Temple's bound with a proved gap for calicene in the Hubbard model

The molecule is C₈H₆, with the SMILES C1=CC(=C2C=C2)C=C1. Its eight carbons, numbered in that order, have one π orbital each, and the nine bonds are 1–2–3–4–5–6, 7–8, 1–8, 3–7 and 4–6. The Hamiltonian is H = −t Σ hᵢⱼ + U Σ nᵢ↑nᵢ↓, where hᵢⱼ = Σσ (c†ᵢσ cⱼσ + h.c.) hops along a bond. Here t = 1 and U = 1, so energies are in units of t.

With eight π electrons and total spin 0, this finite lattice model has 1,764 multiplets, with energies E₀ ≤ E₁ ≤ …. We bound E₀ from both sides, using only products of the Hamiltonian with vectors.

Bounds are rounded outwards: lower ones (including Temple's ρ) down, and upper ones (the mean energies) up. Differences and percentages come from the printed numbers.

Temple's inequality says that a state with mean energy m and variance σ² gives E₀ ≥ m − σ²/(ρ − m), provided that m < ρ ≤ E₁. It follows from ⟨(H − E₀)(H − ρ)⟩ ≥ 0. A Ritz value for E₁ is an upper bound, so it can't serve as ρ. But the repulsion is positive, so no level Eⱼ falls as U grows, and at U = 0 all are known. The Hückel levels are −2.3590, −1.8158, −0.6765, −0.6180, 0.8713, 1, 1.6180 and 1.9801. Listing their occupations from the lowest up, the free singlets begin:

level | occupations | energy
E₀ | 2222 | −10.9386
E₁ | 22211 | −9.4493
E₂ | 22121 | −9.3908
E₃ | 222101 | −9.3206
E₄ | 221201 | −9.2621
E₅ | 2221001 | −8.7026
E₆ | 2212001 | −8.6441
E₇ | 22210001 | −8.3405
E₈ | 22120001 | −8.2820
E₉ | 21221 | −8.2515
E₁₀ | 212201 | −8.1228
E₁₁ | 22202 | −7.9600
E₁₂ | 22112 | −7.9015
E₁₃ | 22022 | −7.8430
E₁₄ | 222011 | −7.8313
E₁₅–E₁₆ | 221111 | −7.7728
E₁₇ | 220211 | −7.7143
E₁₈ | 12221 | −7.7083
E₁₉ | 222002 | −7.7026
E₂₀ | 221102 | −7.6441
E₂₁ | 220202 | −7.5856
E₂₂ | 122201 | −7.5796
E₂₃ | 2122001 | −7.5048
E₂₄ | 2220101 | −7.2133

The free E₁ gives ρ = −9.450, but at U = 1 the best trial state has m = −8.964620, which is above it. So start from E₂₄ ≥ −7.214 and raise U in steps, with the start and the steps planned from the numerical low spectrum up to the final U. Eⱼ ≥ x means that at most j levels lie below x, so finding i of them in a window under x leaves at most j − i below the window, there and at all larger U. Residuals verify each value to 10⁻⁴ (0.03 s in all, without the planning).

U | known | eigenvalues found below that | conclusion
0.1 | E₂₄ ≥ −7.214 | −7.2733, −7.3562, −7.3673, −7.4182, −7.4595, −7.4856, −7.5020, −7.5647, −7.5925, −7.6182, −7.6204, −7.6957, −7.7501, −7.9155, −8.0382, −8.0622, −8.1277 | E₇ ≥ −8.128
0.2 | E₇ ≥ −8.128 | −8.1920, −8.2519 | E₅ ≥ −8.252
0.5 | E₅ ≥ −8.252 | −8.3205, −8.4217, −8.4217, −8.4591 | E₁ ≥ −8.460

So ρ = −8.460 is valid at U = 1, whereas such a chain from E₁₀ or E₁₁ is estimated to end near −8.56. The trial states are Lanczos vectors grown from the free ground singlet, which has Σ⟨nᵢ↑nᵢ↓⟩ = 2×0.3392 + 2×0.3345 + 0.3485 + 0.1361 + 2×0.1293 = 2.0906, and so m ≈ −10.9386 + 1×2.0906. The tridiagonal matrix begins with −8.85, −2.93, −1.53, −0.22, −0.30 on its diagonal and 0.80, 1.67, 3.82, 4.20 beside it. Lehmann's bound is Temple's for the vector of the same Krylov space that makes it highest. Widths are shares of the 0.117 that m gains in all.

Lanczos steps | m ≥ E₀ | σ² | ρ − m | Temple | width | Lehmann | width
0 | −8.848 | 0.636 | 0.388 | −10.49 | 1403% | −10.49 | 1403%
1 | −8.9538 | 0.0483 | 0.4938 | −9.052 | 84% | −9.045 | 78%
2 | −8.9607 | 0.0144 | 0.5007 | −8.990 | 25% | −8.983 | 19%
3 | −8.9629 | 0.00574 | 0.5029 | −8.975 | 10% | −8.9702 | 6.2%
4 | −8.963906 | 0.00403 | 0.503906 | −8.9720 | 6.9% | −8.9674 | 3.0%
6 | −8.964548 | 0.000405 | 0.504548 | −8.96536 | 0.69% | −8.96504 | 0.42%
8 | −8.964614 | 0.000052 | 0.504614 | −8.96472 | 0.091% | −8.964677 | 0.054%
10 | −8.964620 | 0.0000028 | 0.504620 | −8.964626 | 0.0051% | −8.964625 | 0.0043%

Taking E₀ ≈ −8.964620, after one step the upper bound is off by 0.0108 and Temple's by 0.087. The inequality allows the admixed states to sit at ρ, 0.505 above E₀, while their typical excitation energy σ²/(m − E₀) is 0.0483/0.0108 ≈ 4.5. The numerical E₁ ≈ −7.596 in place of ρ would narrow Temple's last bracket by a factor of 2.71. Temple's last bound is −8.964626, and Lehmann's best gives −8.964625 ≤ E₀ ≤ −8.964620. This singlet is nondegenerate, with the next at least 0.504620 higher.